A renormalized lower bound for the spin-1 XYZ chain with single-ion anisotropy and off-diagonal exchange

Each site n ∈ ℤ has a spin Sₙ of length 1 (ħ = 1), and

H = Σₙ [SˣₙSˣₙ₊₁ + 0.75 SʸₙSʸₙ₊₁ + 2 SᶻₙSᶻₙ₊₁ − 0.5 (Sᶻₙ)² + SᶻₙSˣₙ₊₁ + SˣₙSᶻₙ₊₁].

Bound the ground-state energy per site, e, by consistent marginals that a matrix-product tensor compresses.

Bounds are rounded outwards (lower ones down, upper ones up). Gaps come from the printed numbers.

Turning every second spin by π about y makes the summand −SˣₙSˣₙ₊₁ + 0.75 SʸₙSʸₙ₊₁ − 2 SᶻₙSᶻₙ₊₁ − 0.5 (Sᶻₙ)² − SᶻₙSˣₙ₊₁ − SˣₙSᶻₙ₊₁, and all below is in that frame. Take the matrix-product state with A(+) = [[30, −3], [−3, −1]], A(0) = [[11, 7], [7, −2]] and A(−) = [[2, 3], [3, 3]]. On the entries 11, 12, 22 of a symmetric M, its transfer map M → ΣAMAᵀ is [[1025, −14, 67], [−7, 21, −2], [67, −4, 14]], with leading eigenvalue 1029.52. Contracting with the fixed point [[0.938, −0.007], [−0.007, 0.062]] (shown rounded) on both sides gives ⟨SˣₙSˣₙ₊₁⟩ = 0.27832, ⟨SʸₙSʸₙ₊₁⟩ = −0.06582, ⟨SᶻₙSᶻₙ₊₁⟩ = 0.77373, ⟨(Sᶻₙ)²⟩ = 0.87880, ⟨SᶻₙSˣₙ₊₁⟩ = 0.38894 and ⟨SˣₙSᶻₙ₊₁⟩ = 0.38894, so e ≤ −3.0924. Bond dimension χ = 16 gives e ≤ −3.092764. The best product state found has −3.054578, which puts the correlation energy at about 0.038186. Gaps to −3.092764, in brackets below, are fractions of that.

Minimizing the energy over density matrices of a window whose left and right marginals agree gives e ≥ −3.261 on 2 sites (441%), −3.0994 on 3 (17%), −3.0943 on 4 (4.0%) and −3.09289 on 5 (0.33%), the last in 11 s.

Beyond four sites, keep only ω = (1⊗W⊗1)ρ(1⊗W⊗1)ᵀ, of side 9χ², where W sends the inner spins to the product of their matrices: ++ → [[909, −87], [−87, 10]], +0 → [[309, 216], [−40, −19]], +− → [[51, 81], [−9, −12]], 0+ → [[309, −40], [216, −19]], 00 → [[170, 63], [63, 53]], 0− → [[43, 54], [8, 15]], −+ → [[51, −9], [81, −12]], −0 → [[43, 8], [54, 15]], −− → [[13, 15], [15, 18]], and so on. If R and L multiply in one more spin's matrix on the right and on the left, the next length's ω′ ⪰ 0 has tr_right ω′ = (1⊗R)ω(1⊗R)ᵀ and tr_left ω′ = (L⊗1)ω(L⊗1)ᵀ. The true state meets all these conditions whatever the tensor, so each entry below is a lower bound on e. A column ends when it stalls, closes the gap or grows costly.

sites | side of ρ | the tensor above | a χ = 3 tensor with energy −3.092752
6 | 729 | −3.09301 (0.64%), 0.3 s | −3.09296 (0.51%), 2 s
8 | 6561 | −3.09300 (0.62%), 0.4 s | −3.09296 (0.51%), 4 s

With χ = 2 or 3, compression by these tensors does no better than five full sites. A random χ = 2 tensor gives −3.092784 (0.052%) on 12 sites. Altogether −3.092784 ≤ e ≤ −3.092764. The lower bound comes from the random tensor, and the upper from the state with χ = 16, by separate certificates that are not printed.

uncertified mean, in the turned frame | optimum on 8 sites, χ = 3 | a trial state of large χ
SˣₙSˣₙ₊₁ | 0.2821 | 0.2819
SʸₙSʸₙ₊₁ | −0.0684 | −0.0677
SᶻₙSᶻₙ₊₁ | 0.7722 | 0.7722
(Sᶻₙ)² | 0.8784 | 0.8785
SᶻₙSˣₙ₊₁ | 0.3880 | 0.3882
SˣₙSᶻₙ₊₁ | 0.3880 | 0.3882